Two biased qubits with XY exchange, and one mode with anisotropic coupling

With Pauli matrices X, Y, Z and an untruncated oscillator a, in units of a's quantum,
H = 0.1(X₁ + X₂) + Z₁ + Z₂ − 0.25(X₁X₂ + Y₁Y₂) + a†a + [(X₁ − 0.5iY₁ + 0.5X₂ − 0.25iY₂)a† + h.c.].
Bound the ground energy E from below, by sums of squares and by constraints on the ground state's moments.

Bounds are rounded outwards (lower ones down, upper ones up). Gaps and percentages come from the printed numbers, unless stated otherwise.

H is real. A Ritz state with up to 16 quanta gives E ≤ −3.12714766, which is S ≈ 1.11 below the uncoupled level at −2.013. Dropping the square A†A with A = X₁ − 0.5iY₁ + 0.5X₂ − 0.25iY₂ + a leaves −1.5625 + 0.1(X₁ + X₂) + 0.75Z₂ − 1.25X₁X₂ − 0.5Y₁Y₂, so E ≥ −3.5055, a gap of 0.34 S.

Any other squares A†A may be dropped too, if what remains acts on the qubits alone. Letting A combine a, a† and qubit operators of the same symmetry gives −3.1971, closing 82% of that gap. Further terms in A, the best pair first, with the runners-up in brackets:
Z₁Z₂a and Z₁Z₂a†: −3.1471, 95% closed (in their place, the pair with Z₁a would reach about −3.1500 and that with Y₁Y₂a −3.1547).
X₁a and X₁a†: −3.1377, 97% closed (in their place, the pair with iY₁Z₂a would reach about −3.1377 and that with X₂a −3.1383).
Z₁a and Z₁a†: −3.1297, 99% closed (in their place, the pair with iY₁a would reach about −3.1298 and that with Z₁X₂a −3.1301).

Pruned and rounded, such a certificate is H = R + Σ Qᵢⱼvᵢ†vⱼ, with Q positive semidefinite and given by its lower triangle:
v = (X₁, iY₁, X₂, iY₂, iY₁Z₂, Z₁X₂, Z₁Z₂, a, a†),
Q = [1.011; −0.399, 0.281; 0.499, −0.168, 0.255; −0.274, 0.108, −0.136, 0.076; −0.069, −0.029, −0.048, 0.019, 0.033; 0.021, −0.113, −0.015, −0.005, 0.048, 0.093; 0.015, −0.082, −0.011, −0.004, 0.035, 0.066, 0.05; 0.962, −0.436, 0.462, −0.261, −0.04, 0.068, 0.049, 0.945; 0.038, 0.064, 0.038, −0.011, −0.04, −0.068, −0.049, 0, 0.055].
Expanding reproduces H's terms with oscillators, here up to adjoints:
X₁a: 0.962 + 0.038 = 1
iY₁a: 0.436 + 0.064 = 0.5
X₂a: 0.462 + 0.038 = 0.5
iY₂a: 0.261 − 0.011 = 0.25
a†a: 0.945 + 0.055 = 1
iY₁Z₂a: 0.04 − 0.04 = 0
Z₁X₂a: 0.068 − 0.068 = 0
Z₁Z₂a: 0.049 − 0.049 = 0
What remains is R = −1.854 + 0.03X₁ + 0.232Z₁ + 0.1X₂ + 0.786Z₂ − 1.022X₁X₂ + 0.164X₁Z₂ − 0.37Y₁Y₂ + 0.008Z₁X₂ − 0.148Z₁Z₂, whose lowest eigenvalue gives E ≥ −3.223. This short version closes 75% of the first gap.

Allowing every A that is linear in the oscillator is the same as minimizing ⟨H⟩ over moments of degree 2 with all ⟨A†A⟩ ≥ 0, and gives −3.12735. An eigenstate also has ⟨[H, O]⟩ = 0, which that optimum violates. Of the most violated cases, these four gain most, with shares from unrounded bounds:
[H, X₁a] = −1 − 0.5Z₁ − 0.5X₁X₂ + 0.25iX₁Y₂ − X₁a + 2iY₁a + 0.5iZ₁Y₂a + Z₁a² − Z₁a†a has the mean 0.065. Imposed alone, it closes 52% of what is left.
[H, Z₁a] = 0.5X₁ − iY₁ − 0.5Z₁X₂ + 0.25iZ₁Y₂ − 0.2iY₁a − Z₁a − 0.5i(X₁Y₂a − Y₁X₂a) − X₁a² + X₁a†a − 2i(Y₁a² + Y₁a†a) has the mean −0.11. Imposed alone, it closes 51% of what is left.
[H, Z₁X₂a] = −0.5Z₁ + 0.5X₁X₂ − iY₁X₂ − 0.25Z₁Z₂ + 0.5iY₁a − 0.2iY₁X₂a − Z₁X₂a + 2iZ₁Y₂a − X₁X₂a² + X₁X₂a†a − 2i(Y₁X₂a² + Y₁X₂a†a) + 0.5(Z₁Z₂a² − Z₁Z₂a†a) has the mean 0.089. Imposed alone, it closes 47% of what is left.
[H, X₁Z₂a] = −Z₂ + 0.25X₁X₂ − 0.5iX₁Y₂ − 0.5Z₁Z₂ + 0.5iY₂a − 0.2iX₁Y₂a − X₁Z₂a + 2iY₁Z₂a − 0.5(X₁X₂a² − X₁X₂a†a) − i(X₁Y₂a² + X₁Y₂a†a) + Z₁Z₂a² − Z₁Z₂a†a has the mean −0.052. Imposed alone, it closes 44% of what is left.
A ground state has ⟨O†[H, O]⟩ ≥ 0 as well, since O cannot lower its energy. One case limits the fourth moment:
O = a²: ⟨2X₁a†²a − iY₁a†²a + X₂a†²a − 0.5iY₂a†²a + 2a†²a²⟩ ≤ 0.

In the table O runs over the products whose commutator fits the degree, and ⟨Oᵢ†[H, Oⱼ]⟩ is a positive matrix.
constraints | moments | lower bound | gap/S | time
degree 2: squares | 51 | −3.12735 | 1.8e-4 | 20 ms
and [H, O] | 51 | −3.1271551 | 6.7e-6 | 20 ms
and O†[H, O] | 51 | −3.1271539 | 5.6e-6 | 50 ms
degree 4: squares alone | 125 | −3.12735 | 1.8e-4 | 70 ms
and O†[H, O] for O = a² | 125 | −3.127184 | 3.3e-5 | 50 ms
and [H, O] | 125 | −3.1271519 | 3.8e-6 | 60 ms
and O†[H, O] | 125 | −3.12714772* | 5.4e-8 | 0.5 s
*Proved, but the solver was too inaccurate to tell whether these constraints give more.
Squares of degree 4 alone gain nothing, as their quartic terms cannot cancel. The solver's residuals are bounded with the ground state's ‖aᵏψ‖ ≤ 2.25ᵏ, which follows from taking those powers for O. Maximizing ⟨H⟩ under the last row's constraints gives E ≤ −3.12681 with no trial state.

With ⟨H⟩ held below the Ritz bound, the sixth row encloses these moments of the equal mixture of ground states:
moment | first row's optimum (uncertified) | proved
⟨X₁⟩ | −0.923 | [−0.9515, −0.9509]
⟨Z₁⟩ | −0.284 | [−0.2805, −0.2803]
⟨X₂⟩ | −0.840 | [−0.8650, −0.8645]
⟨Z₂⟩ | −0.499 | [−0.4951, −0.4949]
⟨X₁X₂⟩ | 0.818 | [0.8218, 0.8220]
⟨Y₁Y₂⟩ | 0.073 | [0.0608, 0.0610]
⟨X₁a⟩ | −1.310 | [−1.3119, −1.3116]
⟨iY₁a⟩ | −0.039 | [−0.0462, −0.0460]
⟨X₂a⟩ | −1.186 | [−1.1951, −1.1947]